A two-electron InN quantum dot in a magnetic field

Two electrons move in a continuous plane with ħω₀ = 5 meV of parabolic confinement and a perpendicular field of 0.8 T. InN is modelled by one band with m* = 0.07, dielectric constant 15 and |g*| = 1.7, taking 1 hartree = 27211.4 meV and μ_B = 0.057884 meV/T as exact. Is the ground state a singlet or a triplet?

Bounds on ε, on energies and on the fields at which levels change order are rounded outwards (lower ones down, upper ones up). Percentages come from the printed bounds.

In meV, ½ħω_c = 0.057884 × 0.8/0.07 = 0.6615314, ħω = √(5² + 0.6615314²) = 5.043573, and the effective hartree is 27211.4 × 0.07/15² = 8.465769. So the relative motion is p² + r²/4 + λ/r with λ = √(8.465769/5.043573) = 1.295579. If λ/r raises its lowest level of angular momentum m by ε, the energy is 5.043573(2 + m + ε) − 0.6615314m, less 1.7 × 0.057884 × 0.8 = 0.0787222 for the triplets of odd m. Only m ≥ 0 can win.

In the free state, Bazley gives ε ≥ min(λ/⟨r⟩, 2), and first order ε ≤ λ⟨r⟩/(2m + 1). The tangent 1/r ≥ 3/2a − r²/2a³ leaves an oscillator.
m | ⟨r⟩ | Bazley | a | tangent | first order
0 | √(π/2) | 1.033 | 1.7 | 1.1432 + 1(√0.4726 − 1), so 0.830 | 1.624
1 | (3/2)√(π/2) | 0.689 | 2.2 | 0.8833 + 2(√0.7567 − 1), so 0.623 | 0.812
2 | (15/8)√(π/2) | 0.551 | 2.6 | 0.7474 + 3(√0.8526 − 1), so 0.517 | 0.609

Now let f be that state times n powers of r. Rayleigh–Ritz gives upper bounds, and the inner projection λ/r ≥ λ|g⟩⟨g|r|g⟩⁻¹⟨g|, on the functions g = (free Hamiltonian − energy)f, gives lower ones.
m | at λ = 0 | simple bounds | n = 8
0 | 10.087 | [15.297, 18.278] | [16.29915, 16.29916]
1 | 14.390 | [17.865, 18.486] | [18.23590, 18.23591]
2 | 18.851 | [21.630, 21.923] | [21.83280, 21.83281]
The tangent at a = 2.9 puts m = 3 above 25.432 even with the Zeeman term, and rises by about 4.1 for each further m. So the ground state is the m = 0 singlet, with the m = 1 triplet 1.93674 to 1.93676 meV higher. Of the listed m, the simple bounds would leave m = 0 and 1 open.

The first five m have these energies at other fields, where a higher m may lie lower.
B (T) | ħω | λ | m = 0 | m = 1 | m = 2 | m = 3 | m = 4
0 | √(25 + 0²) = 5.000 | 1.301 | [16.179, 16.180] | [18.827, 18.828] | [22.968, 22.969] | [27.502, 27.503] | [32.202, 32.203]
0.2 | √(25 + 0.1654²) = 5.003 | 1.301 | [16.187, 16.188] | [18.652, 18.653] | [22.649, 22.650] | [27.001, 27.002] | [31.557, 31.558]
0.4 | √(25 + 0.3308²) = 5.011 | 1.300 | [16.209, 16.210] | [18.494, 18.495] | [22.353, 22.354] | [26.528, 26.529] | [30.947, 30.948]
1.2 | √(25 + 0.9923²) = 5.098 | 1.289 | [16.447, 16.448] | [18.049, 18.050] | [21.403, 21.404] | [24.920, 24.921] | [28.839, 28.840]
1.6 | √(25 + 1.323²) = 5.172 | 1.279 | [16.651, 16.652] | [17.932, 17.933] | [21.062, 21.063] | [24.280, 24.281] | [27.980, 27.981]
2.4 | √(25 + 1.9846²) = 5.3795 | 1.254 | [17.217, 17.218] | [17.896, 17.897] | [20.630, 20.631] | [23.305, 23.306] | [26.623, 26.624]

These selected pairs of levels provably change order:
m | n | between (T) | width/upper end | time
0 and 1 | 2 | 3.380 and 3.402 | 0.65% | 0.32 s
0 and 1 | 3 | 3.38913 and 3.38974 | 0.018% | 0.28 s
0 and 1 | 4 | 3.38934 and 3.38938 | 0.0012% | 0.30 s
0 and 1 | 6 | 3.38935 and 3.38936 | 0.00030% | 0.26 s
1 and 3 | 8 | 13.31239 and 13.31240 | 7.5×10⁻⁵% | 0.34 s